Testing nine moments of two boson modes

The a are boson annihilation operators. Does any state have these means?
  (a) ⟨a₂⟩ = 0.3, ⟨a₁²⟩ = −0.5, ⟨a₁²a₂⟩ = 0.1, ⟨a₁†a₁⟩ = 0.6, ⟨a₂†a₂⟩ = 0.1, ⟨a₂†a₂²⟩ = 0.1, ⟨a₁†²a₁²⟩ = 0.2, ⟨a₂†²a₂²⟩ = 0.5, ⟨a₂†a₁²a₂⟩ = −0.8
  (b) ⟨a₂⟩ = −0.4, ⟨a₁²⟩ = 0.3, ⟨a₁²a₂⟩ = −0.1, ⟨a₁†a₁⟩ = 0.65, ⟨a₂†a₂⟩ = 0.5, ⟨a₂†a₂²⟩ = 0.2, ⟨a₁†²a₁²⟩ = 0.4, ⟨a₂†²a₂²⟩ = 0, ⟨a₂†a₁²a₂⟩ = 0.1
  (c) ⟨a₂⟩ = 0.2, ⟨a₁²⟩ = −0.2, ⟨a₁²a₂⟩ = 0.2, ⟨a₁†a₁⟩ = 0.4, ⟨a₂†a₂⟩ = 0.56, ⟨a₂†a₂²⟩ = 0.68, ⟨a₁†²a₁²⟩ = 0, ⟨a₂†²a₂²⟩ = 0.32, ⟨a₂†a₁²a₂⟩ = 0.5
  (d) ⟨a₂⟩ = −0.5, ⟨a₁²⟩ = −0.4, ⟨a₁²a₂⟩ = −0.1, ⟨a₁†a₁⟩ = 0.3, ⟨a₂†a₂⟩ = 1.6, ⟨a₂†a₂²⟩ = −0.7, ⟨a₁†²a₁²⟩ = 0, ⟨a₂†²a₂²⟩ = 1.5, ⟨a₂†a₁²a₂⟩ = 0.9

(a) For A = x₁ + x₂·a₂ + x₃·a₁†² + x₄·a₂†a₂ with real x, every state has ⟨A†A⟩ = xᵀMx ≥ 0. Here Mᵢⱼ is the real part of ⟨Oᵢ†Oⱼ⟩, for the operators O in A. The given means are real, so the adjoint of each operator has the same mean:
  M₁₁ = 1; M₁₂ = ⟨a₂⟩; M₁₃ = ⟨a₁²⟩; M₁₄ = ⟨a₂†a₂⟩
  M₂₂ = ⟨a₂†a₂⟩; M₂₃ = ⟨a₁²a₂⟩; M₂₄ = ⟨a₂†a₂²⟩
  M₃₃ = 2 + 4⟨a₁†a₁⟩ + ⟨a₁†²a₁²⟩; M₃₄ = ⟨a₂†a₁²a₂⟩
  M₄₄ = ⟨a₂†a₂⟩ + ⟨a₂†²a₂²⟩
With the given numbers, M = [[1, 0.3, −0.5, 0.1], [0.3, 0.1, 0.1, 0.1], [−0.5, 0.1, 4.6, −0.8], [0.1, 0.1, −0.8, 0.6]]. No principal 2 × 2 minor is negative. Completing squares,
  10xᵀMx = (3x₁ + x₂ + x₃ + x₄)² + (x₁ − 8x₃ − 2x₄)² + (−25x₃ + x₄)² − 644x₃².

The squared forms are independent, so a negative coefficient makes xᵀMx negative for some x, and no state has these means. For example, A = 2 − 6a₂ + a₁†² + 2a₂†a₂ demands 6 − 24⟨a₂⟩ + 4⟨a₁²⟩ + 4⟨a₁†a₁⟩ + 48⟨a₂†a₂⟩ − 12⟨a₁²a₂⟩ − 24⟨a₂†a₂²⟩ + 4⟨a₂†a₁²a₂⟩ + ⟨a₁†²a₁²⟩ + 4⟨a₂†²a₂²⟩ ≥ 0, but 6 − 24·0.3 + 4·(−0.5) + 4·0.6 + 48·0.1 − 12·0.1 − 24·0.1 + 4·(−0.8) + 0.2 + 4·0.5 = −0.6.

(b) With the given numbers, M = [[1, −0.4, 0.3, 0.5], [−0.4, 0.5, −0.1, 0.2], [0.3, −0.1, 5, 0.1], [0.5, 0.2, 0.1, 0.5]]. Completing squares,
  10xᵀMx = (1/5)(−4x₁ + 5x₂ − x₃ + 2x₄)² + (1/105)(33x₁ + 7x₃ + 21x₄)² + (148/3)x₃² − (25/7)x₁².

No state has these means: A = 1 + a₂ − a₂†a₂ demands 1 + 2⟨a₂⟩ − 2⟨a₂†a₂²⟩ + ⟨a₂†²a₂²⟩ ≥ 0, but 1 + 2·(−0.4) − 2·0.2 = −0.2.

(c) With the given numbers, M = [[1, 0.2, −0.2, 0.56], [0.2, 0.56, 0.2, 0.68], [−0.2, 0.2, 3.6, 0.5], [0.56, 0.68, 0.5, 0.88]]. Completing squares,
  50xᵀMx = (1/7)(5x₁ + 14x₂ + 5x₃ + 17x₄)² + (1/133)(111x₁ + 90x₃ + 19x₄)² + (5/8341)(−337x₁ + 439x₃)² − (50173/439)x₁².

No state has these means: A = 1 + 2a₂ − 2a₂†a₂ demands 1 + 4⟨a₂⟩ + 4⟨a₂†a₂⟩ − 8⟨a₂†a₂²⟩ + 4⟨a₂†²a₂²⟩ ≥ 0, but 1 + 4·0.2 + 4·0.56 − 8·0.68 + 4·0.32 = −0.12.

(d) With the given numbers, M = [[1, −0.5, −0.4, 1.6], [−0.5, 1.6, −0.1, −0.7], [−0.4, −0.1, 3.2, 0.9], [1.6, −0.7, 0.9, 3.1]]. Completing squares,
  10xᵀMx = (1/10)(10x₁ − 5x₂ − 4x₃ + 16x₄)² + (1/54)(27x₂ − 6x₃ + 2x₄)² + (1/97065)(2109x₃ + 719x₄)² − (11569/719)x₃².

No state has these means: A = 3 + a₁†² − 2a₂†a₂ demands 11 + 6⟨a₁²⟩ + 4⟨a₁†a₁⟩ − 8⟨a₂†a₂⟩ − 4⟨a₂†a₁²a₂⟩ + ⟨a₁†²a₁²⟩ + 4⟨a₂†²a₂²⟩ ≥ 0, but 11 + 6·(−0.4) + 4·0.3 − 8·1.6 − 4·0.9 + 4·1.5 = −0.6.